Weighted clusters for the spin-1/2 Heisenberg model on a four-coordinated tetragonal net, J = (1, −1)

Spins 1/2 sit on an infinite four-coordinated tetragonal net. Its 3D cell has eight sites (A1 to A8), and A4(0,0,−1) is A4 shifted by (0,0,−1) cells. Each cell's 16 bonds form two symmetry classes:
class 1, J₁ = 1: A1–A4, A1–A4(0,0,−1), A2–A3, A2–A3(0,0,1), A5–A7, A5–A7(0,0,1), A6–A8, A6–A8(0,0,−1) (making chains)
class 2, J₂ = −1: A1–A2, A1–A2(−1,0,0), A3–A6, A3–A6(0,1,1), A4–A5, A4–A5(0,1,0), A7–A8, A7–A8(−1,0,1) (making chains)
H = Σ J Sᵢ·Sⱼ counts each bond once, with ħ = 1. Bound the ground-state energy per site, e.

Bounds are rounded outwards (lower ones down, upper ones up). Unless stated otherwise, gaps and percentages come from the printed numbers.

Let c₁, c₂ be the means of ⟨S·S⟩ over each class. Then e = c₁ − c₂. Adding angular momenta shows −c₂ ≥ −1/4 on a bond and 2c₁ ≥ −1 on a two-arm star (A1, A4, A4(0,0,−1)). Multiplying by 1 and 0.5 and summing gives e ≥ −0.7500.

Any state bounds e from above. These repeat a unit along the given cell vectors, perhaps with commuting or disjoint gates on top, so that interval arithmetic can evaluate them on the infinite lattice.
optimized unit | repeated by | e ≤
eight unentangled spins | (1,0,0) (0,1,0) (0,0,1) | −0.5 + 10⁻⁶
eight spins with 16 commuting gates exp(−iθSᶻSᶻ), one a bond, in local axes | (1,0,0) (0,1,0) (0,0,1) | −0.5776
two 12-site clusters | (1,0,0) (0,1,2) (0,1,−1) | −0.5687
two 12-site clusters joined by six 4-site gates | (1,0,1) (1,0,−2) (0,1,2) | −0.5821

For Anderson's cluster bound, spread one cell's total couplings, 8 for c₁ and −8 for c₂, over the matching terms in a cluster, to make an operator W. Averaged over its symmetry copies, ⟨W⟩ = 8e in the ground state, so e ≥ λ/8 for its lowest eigenvalue λ. The weights can be tuned, and other terms added with weights that cancel over equivalent places, since neither changes that average. These are five of 46 clusters tried with tuned weights, each the best trade-off of bound and simplicity in its size range, except IV, picked as a weaker contrast:
I, a class-2 bond with four of its six neighbours: A1, A2, A3, A4, A3(0,0,1), A4(0,0,−1)
II, a class-2 bond with four of its six neighbours and two further sites: A1, A2, A3, A4, A3(0,0,1), A4(0,0,−1), A5(0,0,−1), A6(0,0,1)
III, a class-2 bond with four of its six neighbours and four further sites: A1, A2, A3, A4, A3(0,0,1), A4(0,0,−1), A1(0,0,1), A2(0,0,−1), A1(0,0,−1), A2(0,0,1)
IV, an octagon with four of its 16 neighbours: A1, A2, A3, A6, A8, A7, A5, A4, A5(0,0,−1), A6(0,0,1), A3(0,0,1), A4(0,0,−1)
V, A1 with its four neighbours and eight further sites: A1, A4, A4(0,0,−1), A2, A2(−1,0,0), A3, A3(−1,0,1), A5(0,1,0), A5(0,0,−1), A1(0,0,1), A1(0,0,−1), A3(−1,0,0), A3(0,0,1)

The table has certified lower bounds on e, with the number of free weights in brackets. The gap is from a row's best bound to the best trial state's energy, relative to that energy's magnitude, 0.5821.
cluster | sites | bonds by class | equal weights | tuned weights | added pair terms | added four-site terms | gap | seconds
I | 6 | 4+1 | −0.6647 | −0.6647 (1) | none free | none free | 14% | <0.1
II | 8 | 4+3 | −0.6761 | −0.6605 (2) | −0.6486 (4) | none free | 11% | 0.1
III | 10 | 8+3 | −0.6610 | −0.6466 (4) | −0.6422 (9) | −0.6417 (33) | 10% | 0.4
IV | 12 | 8+6 | −0.6546 | −0.6501 (2) | −0.6326 (8) | −0.6303 (64) | 8.3% | 2
V | 13 | 8+4 | −0.6676 | −0.6329 (4) | −0.6261 (16) | not run | 7.6% | 1
On V, tuned weights close 41% of the gap from −0.6676 and added pair terms 8.0%.

Number the sites of V from 1 to 13. Each row's terms share its weight evenly.
for | terms | equal weight | mean in a ground state of that W | tuned weight
c₁ | 1–2, 1–3 | 2 | −0.304 | 4.5
c₁ | 2–10, 3–11 | 2 | −0.554 | 1.3
c₁ | 4–6, 5–7 | 2 | −0.474 | 1.1
c₁ | 4–13, 5–12 | 2 | −0.474 | 1.1
c₂ | 1–4, 1–5 | −4 | 0.198 | −6.5
c₂ | 2–8, 3–9 | −4 | 0.234 | −1.5
Equal weights let c₁ be −0.554 on 2–10 but −0.304 on the equivalent 1–2. Tuning gives these two terms the weights 0.65 and 2.3, and both means become −0.421 in a mixture of the tuned W's lowest states. For total Sᶻ = 1/2, 3/2, 5/2, 7/2, 9/2, W's lowest levels are −5.0627, −5.0627, −4.8519, −4.4740, −3.6604, and no other sector goes below the least of them. With these rounded weights, interval Cholesky factorization proves W ≥ −5.0628, so e ≥ −0.6329.

That optimum still tells apart operators that the lattice makes equivalent. Added terms equalize the sets (a), (b) and (c) in turn, each the best of up to four tried, using eight of the twelve further free weights.
set | added terms | mean just before its turn | weight
(a) | S·S on 1–12, 1–13 | −0.237 | 0.64
(a) | S·S on 2–5, 3–4 | −0.255 | −0.28
(a) | S·S on 6–11, 7–10 | −0.251 | −0.01
(a) | S·S on 8–10, 9–11 | −0.363 | −0.35
(b) | S·S on 1–10, 1–11 | 0.233 | −0.21
(b) | S·S on 2–3 | 0.229 | −0.5
(b) | S·S on 6–13, 7–12 | 0.249 | 0.71
(c) | S·S on 1–6, 1–7 | −0.225 | 0.21
(c) | S·S on 1–8, 1–9 | −0.233 | 0.52
(c) | S·S on 2–4, 3–5 | −0.243 | −0.64
(c) | S·S on 10–13, 11–12 | −0.267 | −0.09
The six earlier weights are now 5.1, 1.17, 0.91, 0.82, −6.44, −1.56. With this rounding, W ≥ −5.0120, so e ≥ −0.6265, a gain of 0.0064. With unrounded weights, the three steps bring 63.3%, 26.3% and 10.4% of the gain. The table's −0.6261 comes from a separate certificate, with all 16 free weights tuned to seven decimals.

The best lower bound is the table's entry for V with added pair terms, whose certificate isn't printed. So −0.6261 ≤ e ≤ −0.5821, which is 0.0821 to 0.1261 below the unentangled state's −0.5. Quantum Monte Carlo on 1024 sites at temperature 1/40 gives an uncertified −0.5898 ± 0.0001, 83% of the way from the lower bound to the upper.
uncertified mean | optimum of cluster V | best trial state | difference × coefficient in e
c₁ | −0.4147 | −0.3814 | 0.0333
c₂ | 0.2113 | 0.2008 | 0.0105
The last column adds up to 0.0438, which differs from cluster V's gap of 0.0440 owing to rounding.

Retuning cluster V, without added terms, at other values of J₂ gives these bounds, beside its uncertified means:
J₂ | e ≥ | c₁ | c₂
−1.75 | −0.8004 | −0.40 | 0.23
−1.5 | −0.7431 | −0.40 | 0.23
−1.25 | −0.6871 | −0.41 | 0.22
−0.75 | −0.5814 | −0.43 | 0.20
−0.5 | −0.5343 | −0.45 | 0.18
0 | −0.4672 | −0.47 | −0.01
Used as a trial state at another J₂, the original ground state has energy e + (c₂)(J₂ + 1), which can't be below that row's bound. Since e ≤ −0.5821, J₂ = 0 gives c₂ ≥ (−0.4672 + 0.5821)/1 ≥ 0.114.